Carrying a lower bound's operators from one geometry to the next: 4 electrons in 4 orbitals of [CH₂=CHCH₂···H···H]⁺ with H1 1.10 Å from C2 and 2.07 Å from H10

The reacting complex [CH₂=CHCH₂···H···H]⁺, with H1 1.10 Å from C2 and 2.07 Å from H10, in a straight line. Bond lengths in Å: C3–C4 1.32. We keep 4 electrons in 4 localized RHF/6-31G orbitals, and freeze the other 20. Filled in the mean field: 1 = σ(H1–C2), 2 = p(C3) + p(C4) − s(H10). Empty: 3 = π*(C3–C4), 4 = s(H10).

Let a_p and b_p remove an up and a down electron from orbital p, and E_pq = a_p†a_q + b_p†b_q. Then H = Σ h_pq E_pq + ½ Σ (pq|rs) (E_pq E_rs − δ_qr E_ps) is defined by these rounded integrals, with h_pq = h_qp and (pq|rs) = (qp|rs) = (rs|pq). Any others are set to zero. That can drop small repulsion integrals, apart from their mean field, which we add to h. With that and the rounding, this H is only a model of the active space. Energies are in millihartree.
h11 = −1911, h22 = −1336, h33 = −1048, h44 = −1214, h12 = −71, h13 = 10, h14 = 119, h23 = −84, h24 = −55, h34 = −37
(11|11) = 614, (11|22) = 226, (11|33) = 218, (11|44) = 270, (22|22) = 356, (22|33) = 400, (22|44) = 247, (33|33) = 502, (33|44) = 189, (44|44) = 483
(12|12) = 11, (13|13) = 5, (14|14) = 43, (23|23) = 112, (24|24) = 114, (34|34) = 27
(11|12) = 15, (11|13) = −28, (11|14) = −96, (11|23) = 39, (11|24) = −12, (11|34) = 28, (22|12) = 15, (22|13) = 13, (22|14) = 2, (22|23) = 9, (22|24) = 67, (22|34) = 7, (33|12) = 29, (33|13) = 20, (33|14) = −13, (33|23) = −11, (33|24) = 127, (33|34) = 2, (44|12) = −34, (44|13) = −7, (44|14) = 54, (44|23) = 20, (44|24) = −129, (44|34) = −2
(12|13) = 3, (12|14) = −13, (12|23) = 9, (12|24) = 28, (12|34) = 7, (13|14) = 6, (13|23) = 6, (13|24) = 11, (13|34) = 3, (14|24) = −33, (14|34) = −6, (23|24) = −4, (23|34) = 53, (24|34) = 6

E₀ is the lowest energy of this finite-basis H for 4 electrons with total spin 0. ⟨H⟩ is linear in the moments γ_pq = ⟨E_pq⟩ and Γ(pq|rs) = ⟨E_pq E_rs⟩ − δ_qr γ_ps, the spin-free one- and two-electron reduced density matrices (RDMs). As H is real, we can take the state to be real, with γ_pq = γ_qp and Γ(pq|rs) = Γ(rs|pq) = Γ(qp|sr). Minimizing ⟨H⟩ over all values of the moments that meet a chosen set of necessary conditions is a semidefinite program, and gives a lower bound (the variational 2-RDM method, or bootstrap).

Our operators are the excitations E_pq, the triplet excitations M_pq = √6 b_p†a_q, the singlet pairs S_pq = b_q a_p + b_p a_q, the triplet pairs T_pq = √6 a_q a_p, the hole pairs S† and T†, and c_p = √2 a_p and c†. The square roots only clear fractions. Averaging a state over all directions of its spin leaves γ and Γ unchanged, so we always do so, for trial states too. Then γ and Γ determine the averages of our operators' products. Normal ordering gives
⟨E_pq†E_rs⟩ = δ_pr γ_qs + Γ(qp|rs)
⟨M_pq†M_rs⟩ = 3δ_pr γ_qs − Γ(qp|rs) − 2Γ(qs|rp)

The N-representability conditions that we impose are:
- Sum rules, two for the number of electrons and one for the total spin: Σ γ_pp = 4, Σ_r Γ(pq|rr) = 3γ_pq and Σ_r Γ(pr|rq) = 0.
- Box bounds: 0 ≤ γ_pp ≤ 2, 0 ≤ Γ(pp|qq) ≤ 4, and any other γ is within ±1 and Γ within ±2.
- ⟨A†A⟩ ≥ 0 for each single operator A above.
- The square O†O has ⟨O†O⟩ ≥ 0 for every real combination O of the operators in a chosen basis, so that their moment matrix ⟨A†B⟩ is positive semidefinite. It has a block for each type of operator, and the constant 1 counts as type E. Complete blocks give the P (S, T), Q (S†, T†) and G (E, M) conditions.

This H is small enough to diagonalize, so we do that first. To make a trial state, we take the main kets of the exact lowest state, and optimize and round their amplitudes. This trial state, which we don't normalize, gives an upper bound. In its kets, pq creates the singlet pair a_p†b_q† + a_q†b_p†, and pp creates a_p†b_p†.
ψ = 200|11 22⟩ − 102|11 44⟩ − 77|11 24⟩ − 31|12 44⟩ − 15|11 33⟩ + 12|11 34⟩ − 11|22 44⟩ − 8|13 24⟩ + 8|14 22⟩ + 4|13 22⟩ − 4|14 23⟩ − 4|14 33⟩ + 2|12 33⟩ − 2|13 44⟩ + 2|33 44⟩
Its energy is U ≈ −4724.214, and its correlation energy, counted from its first ket, is 82. The orbitals hold 1.96, 1.45, 0.02 and 0.57 electrons. By the gap we mean U minus the lower bound, and by a gain or loss a rise or fall of the lower bound. We also solve with complete blocks beforehand, and use that bound and E₀ to judge our progress and decide when to stop.

We start with the operators that act only within orbitals {2, 3}:
Block E: 1, E22, E23, E32, E33
Block M: M22, M23, M32, M33
Block S: S22, S23, S33
Block S†: S22†, S23†, S33†
Block T: T23
Block T†: T23†
Block c: c2, c3
Block c†: c2†, c3†
The bound is then −9415.

At each step we look for single operators or small groups that would rule out the current minimizer, and shortlist them, mainly by cheap estimates that use ψ. We try each candidate by solving again, and keep the one that raises the bound most per operator. Those that we show or work through are picked afterwards: the winner, and a sample that favours large gains and violations. Choices are made before rounding, and ties or very near ties are broken arbitrarily. Gains, losses and computed bounds follow from the rounded gaps, so a very small gain or loss shows as zero. Moments, matrix entries, weights and other diagnostics are each rounded from unrounded values, so they can disagree in the last digits, or show as zero when small. Numbers are computed in floating point unless they are called proved. Proved bounds are rounded outwards, and the windows between them come from the printed numbers, as do percentages. By the minimizer we mean the optimal moments, taken near their analytic centre if they aren't unique.

The dual solution is a certificate: it writes ⟨H⟩ as the bound plus nonnegative terms, such as weighted squares. A term's slack is its value in ψ, so the slacks add up to the gap and show where the bound, or ψ, falls short. In a tight certificate, an operator's square can therefore have a large weight only if the operator nearly annihilates ψ. A certificate's split into squares isn't unique, so squares that we quote in different places can come from different splits.

Step 1. The gap is 4691. We try 46 candidates, and show 14.
Slack in each block or other part of the certificate, leaving out any that rounds to zero: box bounds 4573, single operators 79, E 11, M 4, S 2, S† 16, T† 6.
Terms with most slack, taking at most one from each block: 315(2 − Γ(24|44)) has 552; 217(2 + Γ(24|33)) has 434; 196(2 − Γ(11|14)) has 395.
(a) The minimizer has Γ(12|31) = 2 (0.04 in ψ; coefficient 6 in ⟨H⟩, counting every term with this moment), γ11 = 2, γ33 = 0.05, Γ(11|11) = 2, Γ(11|23) = −2, Γ(22|33) = 0 and Γ(23|32) = 0. For O = M11 + M23,
⟨O†O⟩ = [3γ11 − 3Γ(11|11)] + [3γ33 − 2Γ(22|33) − Γ(23|32)] − 2[Γ(11|23) + 2Γ(12|31)] = 0.00 + 0.15 − 4.00 = −3.85, against 0.12 in ψ.
Adding M11 would constrain Γ(11|23), whose box-bound term has slack 5. It gains 6. The new minimizer satisfies this square mainly by moving Γ(12|31) from 2 to 1.
(b) The minimizer has Γ(24|33) = −2 (0.00 in ψ; coefficient 254 in ⟨H⟩), γ44 = 0, Γ(24|42) = 0 and Γ(33|33) = 0.05. For O = E24 + E33,
⟨O†O⟩ = [γ44 + Γ(24|42)] + [γ33 + Γ(33|33)] + 2Γ(24|33) = 0.00 + 0.10 − 4.00 = −3.90, against 0.74 in ψ.
Adding E24 would constrain Γ(24|33), Γ(22|24), γ34 and Γ(23|24), whose box-bound terms have slack 434 + 118 + 34 + 15 = 601. It gains 888.
Gains from other candidates: E41 → 116; E44 → 76; M13 → 299; M21 → 187; M24 → 780; M41 → 231; S14 and S44 → 767; S24 → 433; S34 → 558; S11† → 44; S13† → 192; S24† → 559.
We keep E24. The new certificate has E24 in the square of E33 + 0.66 E22 + 0.52 E24 − 0.03 E32 − 1.17 + …, with weight 270, and its cross terms with E24 supply all of the coefficient −8 of Γ(23|24) in ⟨H⟩.

In tables, O combines the new operators, and perhaps some already in the basis, so that its square has a negative average at the minimizer.

Step 2. The gap is 3803. We try 47 candidates, and show 10.
The off-diagonal moments that lower the minimizer's energy most, relative to ψ, are Γ(24|44) = 2 (0.25 in ψ; coefficient −258 in ⟨H⟩), Γ(11|14) = 2 (−0.02 in ψ; coefficient −192 in ⟨H⟩) and γ14 = −1 (−0.02 in ψ; coefficient 238 in ⟨H⟩).
add | O | ⟨O†O⟩ | in ψ | gain
E14 | E14 + 0.6 E22 − 0.6 E24 | −4.1 | 2.0 | 302
E43 | E23 + E43 | −4.0 | 0.03 | 513
M12 | M12 − M33 | −12 | <0.1 | 202
M13 | M13 − M33 | −12 | <0.1 | 288
M24 | M33 − 0.9 M24 | −6.3 | 0.88 | 315
M44 | M23 − 0.6 M44 | −1.7 | 0.14 | 6
S24 | S33 + 0.9 S24 | −6.1 | 0.46 | 240
S13†, S14† | S13† + S14† + 0.9 S22† | −24 | 0.7 | 509
S24† | S22† + 0.9 S24† | −3.5 | 0.11 | 169
c4 | c3 − 0.6 c4 | −0.82 | 0.29 | 34
We keep E43, which moves an electron from π*(C3–C4) to s(H10). Since E43 takes an electron from the nearly empty π*(C3–C4), it nearly annihilates ψ, and its square averages to only 0.021 there. The new certificate has E43 in the square of E43 + 0.51 E23 + 0.41 E32 − 0.08 E33 + …, with weight 130, and its cross terms with E43 supply all of the coefficient 106 of Γ(23|43) in ⟨H⟩.

Steps 3 to 17, showing only what we keep:
step | gap | add | O | ⟨O†O⟩ | in ψ | gain
3 | 3290 | E13 | E13 + E23 | −4.0 | 0.01 | 431
4 | 2859 | E12, E41, E44 | E12 − E13 − E41 − E44 | −24 | 1.9 | 1682
5 | 1177 | E42 | E42 − 0.9 E44 + 0.8 E24 | −6.9 | 1.4 | 621
6 | 556 | E14 | E14 − 0.9 E43 | −3.3 | 0.06 | 326
7 | 230.0 | E34 | E34 + 0.8 E12 + 0.8 E13 | −5.7 | 0.58 | 116.9
8 | 113.1 | S11† | S11† + S22† | −7.9 | 0.82 | 44.0
9 | 69.1 | E21 | E22 + E44 + 0.9 E33 + 0.7 E14 − 0.4 E21 − 1.9 | −0.039 | 0.056 | 4.0
10 | 65.1 | M24, M42 | M24 − 0.7 M42 | −2.9 | 0.24 | 8.0
11 | 57.1 | S14† | S11† − 0.8 S14† | −0.27 | 0.002 | 8.3
12 | 48.8 | S24 | S33 + 0.6 S24 + 0.4 S22 | −0.40 | 0.033 | 6.0
13 | 42.8 | S44 | S33 + 0.8 S44 + 0.5 S22 | −1.0 | 0.07 | 12.5
14 | 30.3 | S11, S12, S14 | S24 − S44 − 0.5 S14 + 0.3 S12 − 0.2 S11 | −0.42 | 0.19 | 20.2
15 | 10.07 | S34 | S23 + 0.9 S34 | −0.11 | 0.009 | 4.69
16 | 5.38 | S44† | S11† + 0.8 S22† + 0.5 S44† | −0.38 | 0.027 | 3.44
17 | 1.944 | S12† | S11† + 0.6 S12† | −0.026 | 0.0057 | 0.410

With 22 operators added, the gap is 1.534. We stop here, and accept this gap against the 0.625 that complete blocks would leave. We try removing each operator in turn, and drop 13 that add little. We keep these, with a gap of 1.562:
Block E: all but E11 and E31
Block S: all but S13
Block S†: all but S13†, S24†, S33† and S34†

The sum-of-squares certificate for the conditions that we chose, rounded to rational numbers and verified in exact arithmetic, proves E₀ ≥ −4725.776. These are some of its main squares:
weight | operator | slack
113 | S33 + 0.24 S24 + 0.22 S22 + 0.08 S44 + … | 0.15
93 | S44 − 0.85 S24 + 0.31 S14 + 0.18 S22 + … | 0.18
83 | E22 + 0.63 E33 + 0.57 E24 − 1.58 + … | 0.29
40 | E23 + 0.75 E12 − 0.54 E44 + 0.46 E24 + … | 0.16
Since S33 takes an electron from the nearly empty π*(C3–C4), it nearly annihilates ψ, and its square averages to only 0.016 there.
To see why S24 and S44 go together, note that S24|11 24⟩ = S44|11 44⟩. These kets have amplitudes −77 and −102 in ψ, so they cancel in S24 − 0.75 S44. Its square averages to 0.085 in ψ, against 0.40 for S24 alone.

With the trial state, we have proved −4725.776 ≤ E₀ ≤ −4724.213, a window of 1.563, or 1.9% of ψ's correlation energy. Our earlier diagonalization gave E₀ ≈ −4724.342, so the lower bound is off by 1.434 and the upper by 0.129.

The next geometry: 4 electrons in 4 orbitals of [CH₂=CHCH₂···H···H]⁺ with H1 1.21 Å from C2 and 1.17 Å from H10. The orbitals are now 1 = σ(C2–H1–H10), 2 = π(C3–C4), 3 = π*(C3–C4), 4 = σ*(H1–H10). We number each geometry's orbitals to match the last as well as we can, by their names, integrals and mean-field density, and carry each operator over by those numbers. H now has these integrals:
h11 = −1871, h22 = −1430, h33 = −1080, h44 = −1266, h12 = −71, h13 = 8, h14 = −127, h23 = −93, h24 = −20, h34 = 2
(11|11) = 557, (11|22) = 222, (11|33) = 192, (11|44) = 480, (22|22) = 412, (22|33) = 435, (22|44) = 203, (33|33) = 505, (33|44) = 173, (44|44) = 584
(12|12) = 13, (13|13) = 3, (14|14) = 126, (23|23) = 124, (24|24) = 33, (34|34) = 9
(11|12) = 9, (11|13) = −24, (11|14) = 75, (11|23) = 37, (11|24) = 51, (11|34) = −12, (22|12) = 10, (22|13) = 13, (22|14) = 22, (22|23) = 20, (22|24) = −53, (22|34) = −11, (33|12) = 7, (33|13) = 18, (33|14) = 24, (33|23) = −27, (33|24) = −66, (33|34) = −2, (44|12) = −28, (44|13) = −25, (44|14) = −59, (44|23) = 30, (44|24) = 83, (44|34) = 3
(12|13) = 2, (12|14) = 29, (12|23) = 10, (12|24) = −8, (12|34) = −5, (13|23) = −4, (13|24) = −8, (14|23) = 4, (14|24) = −26, (14|34) = −14, (23|34) = −30, (24|34) = 5

As before, we first diagonalize H, solve with complete blocks, and make a trial state:
ψ = 200|11 22⟩ − 35|11 33⟩ − 25|22 44⟩ − 8|12 44⟩ − 5|11 44⟩ − 5|14 22⟩ + 4|33 44⟩ − 3|11 23⟩ + 3|13 24⟩ − 2|11 34⟩ − 2|12 33⟩ + |24 33⟩
Its energy is U ≈ −4811.859, and its correlation energy, counted from its first ket, is 41. The orbitals hold 1.96, 1.93, 0.06 and 0.04 electrons, each rounded separately.

With the same 30 operators, the bound is −4816.35 and the gap is 4.49. This is what removing some of them would lose, for the last H and for this one:
operator | loss before | loss now
1 | 11.94 | 18.06
E12 | 17.16 | 2.47
E23 | 14.44 | 12.92
E34 | 0.338 | 0.72
S11 | 11.35 | 10.63
S24 | 55.2 | 2.43
S44† | 2.21 | 0.73

Step 1. The gap is 4.49. We try 22 candidates, and show 9.
Terms with most slack: the square of E33 + 0.99 E22 + 0.74 E13 − 1.95 + … with weight 76 has 1.2; the square of S44 + 0.49 S23 + 0.44 S33 − 0.4 S14 + … with weight 52 has 0.37; the square of M44 with weight 42 has 0.29.
Off the diagonal, the energy is lowered most by Γ(11|14) = −0.071 (−0.047 in ψ; coefficient 150 in ⟨H⟩), Γ(14|14) = −0.266 (−0.244 in ψ; coefficient 126 in ⟨H⟩), Γ(22|24) = 0.024 (−0.002 in ψ; coefficient −106 in ⟨H⟩) and Γ(23|23) = −0.358 (−0.337 in ψ; coefficient 124 in ⟨H⟩).
add | O | ⟨O†O⟩ | in ψ | gain
E31 | E24 + 0.3 E13 + 0.3 E14 − 0.1 E31 | −0.0043 | 0.011 | 0.53
M14, M44 | M44 + 0.3 M14 | −0.0093 | 0.0053 | 0.31
M23, M32, M41 | M23 − 0.2 M32 + 0.06 M41 | −0.030 | 0.018 | 1.08
M41, M44 | M44 + 0.04 M41 | −0.0080 | 0.0049 | 0.29
S13 | S24 − 0.7 S13 | −0.026 | 0.039 | 0.59
S13†, S24† | S13† − 0.7 S24† | −0.025 | 0.039 | 0.58
S33† | S22† + 0.8 S11† + 0.2 S33† + 0.15 S44† | −0.022 | 0.0075 | 0.14
S34† | S14† + 0.6 S12† + 0.4 S11† − 0.06 S34† | −0.0041 | 0.0061 | 0.13
T14, T23 | T23 − 0.8 T14 | −0.020 | 0.0070 | 0.22
We keep S13, which takes a singlet pair from σ(C2–H1–H10) and π*(C3–C4).

Step 2. The gap is 3.90. We try 22 candidates, and show 6.
add | O | ⟨O†O⟩ | in ψ | gain
M12, M22 | M22 + 0.7 M12 | −0.032 | 0.020 | 0.16
M12, M22, M44 | M22 + 0.7 M12 − 0.4 M44 | −0.041 | 0.024 | 0.20
M23, M32, M41 | M23 − 0.2 M32 + 0.07 M41 | −0.031 | 0.024 | 1.05
S24† | S14† + 0.3 S11† + 0.3 S12† + 0.3 S24† | −0.0038 | 0.0041 | 0.31
S33† | S22† + 0.8 S11† + 0.2 S33† + 0.14 S44† | −0.017 | 0.0058 | 0.07
T14, T24 | T14 − 0.6 T24 | −0.015 | 0.010 | 0.31
We keep M23, M32 and M41.

With 4 operators added, the gap is 2.848. We stop here, and accept this gap against the 1.141 that complete blocks would leave. We try removing each operator in turn, and drop S23†, which adds little. The gap is then 2.885.

The sum-of-squares certificate for the conditions that we chose, rounded to rational numbers and verified in exact arithmetic, proves E₀ ≥ −4814.745. These are some of its main squares:
weight | operator | slack
177 | E33 + E22 − 0.32 E24 − 2 + … | 0.48
150 | S44 − 0.31 S14 + 0.25 S24 + 0.12 S11 + … | 0.26
73 | M23 − 0.18 M32 + 0.04 M41 | 0.37
34 | S33 − 0.31 S24 + 0.2 S14 + 0.19 S22 + … | 0.11
The sum E22 + E33 counts the electrons in π(C3–C4) and π*(C3–C4) together, and that number fluctuates much less than its parts: its variance is 0.0058 in ψ, against 0.12 for E33 alone.

With the trial state, we have proved −4814.745 ≤ E₀ ≤ −4811.858, a window of 2.887, or 7.0% of ψ's correlation energy. Our earlier diagonalization gave E₀ ≈ −4812.015, so the lower bound is off by 2.730 and the upper by 0.157.

The next geometry: 4 electrons in 4 orbitals of [CH₂=CHCH₂···H···H]⁺ with H1 1.32 Å from C2 and 1.01 Å from H10. H now has these integrals:
h11 = −1850, h22 = −1434, h33 = −1076, h44 = −1198, h12 = −61, h13 = 9, h14 = −112, h23 = −92, h24 = −24, h34 = −2
(11|11) = 563, (11|22) = 212, (11|33) = 182, (11|44) = 538, (22|22) = 419, (22|33) = 437, (22|44) = 192, (33|33) = 506, (33|44) = 166, (44|44) = 624
(12|12) = 11, (13|13) = 3, (14|14) = 143, (23|23) = 124, (24|24) = 19, (34|34) = 5
(11|12) = 3, (11|13) = −24, (11|14) = 60, (11|23) = 35, (11|24) = 45, (11|34) = −5, (22|12) = 7, (22|13) = 12, (22|14) = 24, (22|23) = 23, (22|24) = −41, (22|34) = −11, (33|13) = 17, (33|14) = 22, (33|23) = −30, (33|24) = −48, (33|34) = −4, (44|12) = −20, (44|13) = −27, (44|14) = −38, (44|23) = 30, (44|24) = 65, (44|34) = 5
(12|13) = 2, (12|14) = 25, (12|23) = 9, (12|24) = −4, (12|34) = −4, (13|23) = −6, (13|24) = −6, (14|23) = 5, (14|24) = −18, (14|34) = −13, (23|34) = −22, (24|34) = 4

As before, we first diagonalize H, solve with complete blocks, and make a trial state:
ψ = 100|11 22⟩ − 18|11 33⟩ − 12|22 44⟩ − 2|11 23⟩ − 2|12 44⟩ + 2|33 44⟩ − |12 33⟩ + |13 24⟩ − |14 22⟩
Its energy is U ≈ −4799.458, and its correlation energy, counted from its first ket, is 39. The orbitals hold 1.97, 1.94, 0.06 and 0.03 electrons.

With the same 33 operators, the bound is −4801.974 and the gap is 2.516. This is what removing some of them would lose, for the last H and for this one:
operator | loss before | loss now
M32 | 1.04 | 0.76
S12 | 2.82 | 1.98
S13 | 0.58 | 0.425
S24 | 2.38 | 1.03
S12† | 0.44 | 0.153
S44† | 0.73 | 0.314

We add nothing here, and accept this gap against the 1.082 that complete blocks would leave. We try removing each operator in turn, but drop none.

The sum-of-squares certificate for the conditions that we chose, rounded to rational numbers and verified in exact arithmetic, proves E₀ ≥ −4801.974. These are some of its main squares:
weight | operator | slack
244 | E22 + E33 − 0.22 E24 − 2.01 + … | 0.44
184 | S44 − 0.21 S14 + 0.13 S24 + 0.12 S11 + … | 0.29
65 | M23 − 0.18 M32 + 0.03 M41 | 0.24
54 | S33 + 0.18 S22 + 0.11 S14 − 0.11 S24 + … | 0.17
The sum E22 + E33 counts the electrons in π(C3–C4) and π*(C3–C4) together, and that number fluctuates much less than its parts: its variance is 0.0010 in ψ, against 0.12 for E22 alone.

With the trial state, we have proved −4801.974 ≤ E₀ ≤ −4799.457, a window of 2.517, or 6.5% of ψ's correlation energy. Our earlier diagonalization gave E₀ ≈ −4799.951, so the lower bound is off by 2.023 and the upper by 0.494.

Here is a summary, with the gap that each H has if we give it the final basis, or complete blocks:
H1–C2 minus H1–H10 in Å | gap at first | added | dropped | kept | gap then | with the final basis | with complete blocks
−0.97 | 4691 | 22 | 13 | 30 | 1.562 | 1.562 | 0.625
0.04 | 4.49 | 4 | 1 | 33 | 2.885 | 2.885 | 1.141
0.31 | 2.516 | 0 | 0 | 33 | 2.516 | 2.516 | 1.082